Bottom of the lowest band, from local energies, in a rhombohedral lattice with space group R3

A particle in the infinite continuum has H = −∇² + V, where

V = −0.8 C₁ + 0.8 C₂ − 0.5 C₃
C₁ = cos(x + z) + cos(y − z) + cos(x − y − z)
C₂ = sin(x − 2z) − sin(y + 2z) − sin(x − y + 2z)
C₃ = sin(2x − y) − sin(x − 2y) − sin(x + y)

The coordinates are the phases bᵢ·r of the conventional cell's reciprocal basis, so ∇² = ∂x² + ∂x∂y + ∂y² + 0.25∂z², with energies in units of ħ²b₁²/2m. Reciprocal vectors G = (h, j, l) have integer entries with j + l − h divisible by 3, and |G|² = h² + hj + j² + 0.25l². Bound the least energy E₀, which is measured from V's mean.

Bounds are rounded outwards (lower ones down, upper ones up). Percentages come from the printed numbers.

Term by term V ≥ −(0.8×3 + 0.8×3 + 0.5×3) = −6.3, and subdividing the cell proves V ≥ v = −4.23. To improve on E₀ ≥ −4.23, write H = (∇ + ∇S)†·(∇ + ∇S) + ε, with S real and periodic. Here ε = V + ∇²S − |∇S|² is the local energy of exp(−S). The first term is nonnegative and annihilates exp(−S), so min ε ≤ E₀ ≤ max ε (Barta).

Build S from C₁, C₂ and C₃. Each symmetrized wave C below has −∇²C = tC, so its coefficient in ∇Cᵢ·∇Cⱼ is that in CᵢCⱼ times (tᵢ + tⱼ − t)/2.

wave | t | size at most
C₁ | 1.25 | 3
C₂ | 2 | 3
C₃ | 3 | 3
C₄ = sin(x + z) − sin(y − z) − sin(x − y − z) | 1.25 | 3
C₅ = cos(x − 2z) + cos(y + 2z) + cos(x − y + 2z) | 2 | 3
C₆ = sin 3z | 2.25 | 1
C₇ = cos(2x − y) + cos(x − 2y) + cos(x + y) | 3 | 3
C₈ = sin(2x − z) − sin(2y + z) − sin(2x − 2y + z) | 4.25 | 3
C₉ = cos(2x + 2z) + cos(2y − 2z) + cos(2x − 2y − 2z) | 5 | 3
C₁₀ = cos(x + 4z) + cos(y − 4z) + cos(x − y − 4z) | 5 | 3
C₁₁ = sin(2x − y + 3z) − sin(x − 2y − 3z) − sin(x + y − 3z) | 5.25 | 3
C₁₂ = sin(2x − y − 3z) − sin(x − 2y + 3z) − sin(x + y + 3z) | 5.25 | 3
C₁₃ = sin(3x − y + z) − sin(2x − 3y − z) − sin(x + 2y − z) | 7.25 | 3
C₁₄ = sin(3x − 2y − z) − sin(2x + y + z) − sin(x − 3y + z) | 7.25 | 3
C₁₅ = cos(3x − y − 2z) + cos(2x − 3y + 2z) + cos(x + 2y + 2z) | 8 | 3
C₁₆ = cos(3x − 2y + 2z) + cos(2x + y − 2z) + cos(x − 3y − 2z) | 8 | 3
C₁₇ = cos(2x − 4z) + cos(2y + 4z) + cos(2x − 2y + 4z) | 8 | 3
C₁₈ = cos 3x + cos 3y + cos(3x − 3y) | 9 | 3
C₁₉ = cos(4x − 2y) + cos(2x − 4y) + cos(2x + 2y) | 12 | 3

C₁² = 3/2 + C₅ + C₇ + (1/2) C₉, so |∇C₁|² = 15/8 + (1/4) C₅ − (1/4) C₇ − (5/8) C₉
C₁C₂ = −C₄ − (3/2) C₆ + (1/2) C₈ − (1/2) C₁₁ + (1/2) C₁₂, so ∇C₁·∇C₂ = −C₄ − (3/4) C₆ − (1/4) C₈ + (1/2) C₁₁ − (1/2) C₁₂
C₁C₃ = (1/2) C₁₃ + (1/2) C₁₄, so ∇C₁·∇C₃ = −(3/4) C₁₃ − (3/4) C₁₄
C₂² = 3/2 + C₇ − C₁₀ − (1/2) C₁₇, so |∇C₂|² = 3 + (1/2) C₇ + (1/2) C₁₀ + C₁₇
C₂C₃ = −(1/2) C₁₅ + (1/2) C₁₆, so ∇C₂·∇C₃ = (3/4) C₁₅ − (3/4) C₁₆
C₃² = 3/2 − C₇ + C₁₈ − (1/2) C₁₉, so |∇C₃|² = 9/2 − (3/2) C₇ − (3/2) C₁₈ + (3/2) C₁₉

For S = s₁C₁ + s₂C₂ + s₃C₃, ε has mean −1.875 s₁² − 3 s₂² − 4.5 s₃², and its terms include C₁ times −0.8 − 1.25 s₁, C₂ times 0.8 − 2 s₂ and C₃ times −0.5 − 3 s₃.

The coefficients −0.64, 0.4 and −1/6 would make ∇²S cancel V. Tuned for a term-by-term estimate, S = 0.28 C₂ − 0.16 C₃ gives
ε = −0.3504 − 0.8 C₁ + 0.24 C₂ − 0.02 C₃ − 0.0008 C₇ − 0.0392 C₁₀ + 0.0672 C₁₅ − 0.0672 C₁₆ − 0.0784 C₁₇ + 0.0384 C₁₈ − 0.0384 C₁₉.
The waves add up to at most 4.169 in size, so E₀ ≥ −4.52, which is no better than v.

Tuned for the true minimum, S = −0.29 C₁ + 0.25 C₂ − 0.081 C₃ gives
ε = −0.374712 − 0.4375 C₁ + 0.3 C₂ − 0.257 C₃ − 0.145 C₄ − 0.021025 C₅ − 0.10875 C₆ − 0.0003835 C₇ − 0.03625 C₈ + 0.0525625 C₉ − 0.03125 C₁₀ + 0.0725 C₁₁ − 0.0725 C₁₂ + 0.035235 C₁₃ + 0.035235 C₁₄ + 0.030375 C₁₅ − 0.030375 C₁₆ − 0.0625 C₁₇ + 0.0098415 C₁₈ − 0.0098415 C₁₉.
At (0, 0, 0), ε ≈ −1.88, and subdivision proves −2.02 ≤ ε ≤ 2.0 everywhere.

Since min ε is concave in S, it can be maximized numerically, and then proved by subdivision. The listed waves join S in order of their terms' sizes in the last ε above. The shortfall is measured from the upper end of −1.4158 ≤ E₀ ≤ −1.4157, which Ritz's method and a Schur complement give in 513 fully symmetric functions (the ground state is positive, so it has that symmetry).

waves in S | rounded coefficients of C₁, C₂, C₃ | E₀ ≥ | relative shortfall | time
C₁, C₂ and C₃ | −0.29, 0.26, −0.082 | −2.01 | 42% | 0.1 s
+ C₄, C₁₁ | −0.39, 0.23, −0.074 | −1.86 | 31% | 0.8 s
+ C₉, C₁₂, C₁₇ | −0.36, 0.32, −0.086 | −1.73 | 22% | 1.7 s
+ C₆, C₈, C₁₀, C₁₃, C₁₄ | −0.45, 0.29, −0.10 | −1.60 | 13% | 0.8 s
+ C₅, C₇, C₁₅, C₁₆, C₁₈, C₁₉ | −0.44, 0.30, −0.100 | −1.56 | 10% | 1.3 s
+ 19 more from the previous row's ε | −0.45, 0.34, −0.11 | −1.499 | 5.9% | 1.7 s

Second-order perturbation theory gives −0.8²×(3/2)/1.25 − 0.8²×(3/2)/2 − 0.5²×(3/2)/3 ≈ −1.373, which is provably too high, by about 3.0% of |E₀|.

Scale V by λ, and compare the first row's bound and relative shortfall with those of the Schur complement on the 9 functions of least t, which lowers λV among the rest to a floor proved afresh for each λ. Barta's bounds use the unrounded coefficients.

λ | E₀ at most | floor of λV | rounded coefficients in S | Barta | Schur
0.25 | −0.08816 | −1.06 | −0.12, 0.093, −0.035 | −0.2336 (165%) | −0.08841 (0.28%)
1 | −1.4157 | −4.23 | −0.29, 0.26, −0.082 | −2.01 (42%) | −1.65 (17%)
4 | −10.81 | −16.9 | −0.63, 0.60, −0.14 | −11.77 (8.9%) | −15.5 (43%)
16 | −55.0 | −67.6 | −1.3, 1.3, −0.21 | −56.6 (2.9%) | −74.3 (35%)

Barta's bound is the higher only at λ = 4 and 16.